Quantum Max Cut on a graph with 11 vertices and 21 edges

On 11 qubits, hᵢⱼ = (1 − SWAPᵢⱼ)/2 projects on a singlet. Bound the top eigenvalue λ of Σ hᵢⱼ over the 21 edges 1–2, 1–4, 1–9, 2–3, 2–7, 2–11, 3–4, 3–6, 4–5, 4–8, 5–6, 5–11, 6–7, 6–9, 7–8, 8–9, 8–10, 8–11, 9–10, 9–11, 10–11.

Bounds are rounded outwards (lower ones down, upper ones up). Percentages come from the printed bounds, and the share of λ that the matching achieves is rounded down.

Any state's score bounds λ from below. A maximum cut, {1,4,6,7,10,11} | {2,3,5,8,9}, misses 1–4, 2–3, 6–7, 8–9, 10–11, and scores 16/2 as a product state. Singlets on the matching 2–11, 3–6, 4–5, 7–8, 9–10 leave 1/4 on the other edges, and score 5 + 16/4 = 9.

From above, a star of d edges has Σh ≤ (d+1)/2, so the positive parts of 2⟨h⟩ − 1 form a fractional matching. Its dual, yᵢ + yⱼ ≥ 1 with y = 1/2 on every vertex, gives λ ≤ (21 + 5.5)/2 = 13.25.

Squares of Hermitian operators are nonnegative, and expand by h² = h and {hᵢⱼ, hᵢₖ} = (hᵢⱼ + hᵢₖ − hⱼₖ)/2. Images are under the 6 symmetries generated by (2 4)(5 7)(8 11) and (1 7)(4 6)(8 9).
  (2 − (h₁,₂ + h₁,₄ + h₁,₉))² = 4 − 2(h₁,₂ + h₁,₄ + h₁,₉) − 0.5(h₂,₄ + h₂,₉ + h₄,₉), weight 14, 3 images
  (5 − 2(h₁,₂ + h₂,₃ + h₂,₇ + h₂,₁₁))² = 25 − 10(h₁,₂ + h₂,₃ + h₂,₇ + h₂,₁₁) − 2(h₁,₃ + h₁,₇ + h₁,₁₁ + h₃,₇ + h₃,₁₁ + h₇,₁₁), weight 4, 3 images
  (2 − (h₂,₃ + h₃,₄ + h₃,₆))² = 4 − 2(h₂,₃ + h₃,₄ + h₃,₆) − 0.5(h₂,₄ + h₂,₆ + h₄,₆), weight 14
  (10 − 4h₁,₉ − 3(h₆,₉ + h₈,₉ + h₉,₁₁) − 5h₉,₁₀)² = 100 − 36h₁,₉ − 28.5(h₆,₉ + h₈,₉ + h₉,₁₁) − 42.5h₉,₁₀ − 6(h₁,₆ + h₁,₈ + h₁,₁₁) − 10h₁,₁₀ − 4.5(h₆,₈ + h₆,₁₁ + h₈,₁₁) − 7.5(h₆,₁₀ + h₈,₁₀ + h₁₀,₁₁), weight 1, 3 images
  (3 − 2(h₈,₁₀ + h₉,₁₀ + h₁₀,₁₁))² = 9 − 4(h₈,₁₀ + h₉,₁₀ + h₁₀,₁₁) − 2(h₈,₉ + h₈,₁₁ + h₉,₁₁), weight 3
The weighted sum is ≥ 0, with constant 3×14×4 + 3×4×25 + 14×4 + 3×100 + 3×9 = 851. Dropping non-edges, each coefficient of −h should reach 68:
  1–2, 1–4, 2–7, 4–5, 5–6, 6–7: 14×2 + 4×10 = 68
  1–9, 5–11, 7–8: 14×2 + 36 = 64, short by 4 each
  2–3, 3–4, 3–6: 4×10 + 14×2 = 68
  2–11, 4–8, 6–9: 4×10 + 28.5 = 68.5
  8–9, 8–11, 9–11: 2×28.5 + 4.5 + 3×2 = 67.5, short by 0.5 each
  8–10, 9–10, 10–11: 2×7.5 + 42.5 + 3×4 = 69.5
Since h ≤ 1, λ ≤ (851 + 13.5)/68 < 12.7133.

Diagonalization certifies 10.9301 ≤ λ ≤ 10.9302. Measured from the lower end, the stars are 21% off and these squares 16%. At level k of a hierarchy, a semidefinite program finds the best sum of squares of degree-k polynomials in Paulis or swaps:
  Pauli level 1 (16 moments): λ ≤ 14.9533, 37% off
  swap level 1 (208 moments): λ ≤ 11.4459, 4.7% off
  Pauli level 2 (208 moments, 0.1 s): λ ≤ 11.2065, 2.5% off
  swap level 1 plus products of two edges (1053 moments, 3 s): λ ≤ 10.9490, 0.17% off

Uncertified ⟨h⟩ at swap level 1 (in brackets, one of several top eigenstates, symmetrized), for one edge of each symmetry class: 0.58 (0.59) on 1–2, 0.67 (0.52) on 1–9, 0.63 (0.61) on 2–3, 0.48 (0.45) on 2–11, 0.39 (0.44) on 8–9, 0.50 (0.46) on 8–10. The relaxation puts 17.729 on the 55 pairs within {1…11}, where a total spin ≥ 1/2 allows (11 − 1)(11 + 3)/8 = 17.5. That constraint alone gives 11.4011, closing 9% of the gap.

Total spin 11/2 scores 0. For each lower total spin S, the top eigenvalue, and its bound from swap level 1 with ⟨hS²⟩ = S(S+1)⟨h⟩ imposed:
  S = 9/2, irrep [10,1], dimension 11 − 1 = 10: x/2 ≈ 3.433, where x³ − 13x² + 51x − 61 = 0; bound 3.537
  S = 7/2, irrep [9,2], dimension 55 − 11 = 44: 6.261; bound 6.627
  S = 5/2, irrep [8,3], dimension 165 − 55 = 110: 8.639; bound 9.006
  S = 3/2, irrep [7,4], dimension 330 − 165 = 165: 10.061; bound 10.616
  S = 1/2, irrep [6,5], dimension 462 − 330 = 132: 10.930; bound 11.391
Only S = 1/2 has a bound reaching λ.

By the printed squares alone, the matching achieves 9/12.7133 ≥ 70.7% of λ. With an integral matching the star formula would read (21 + 5)/2 = 13, and the squares prove that too.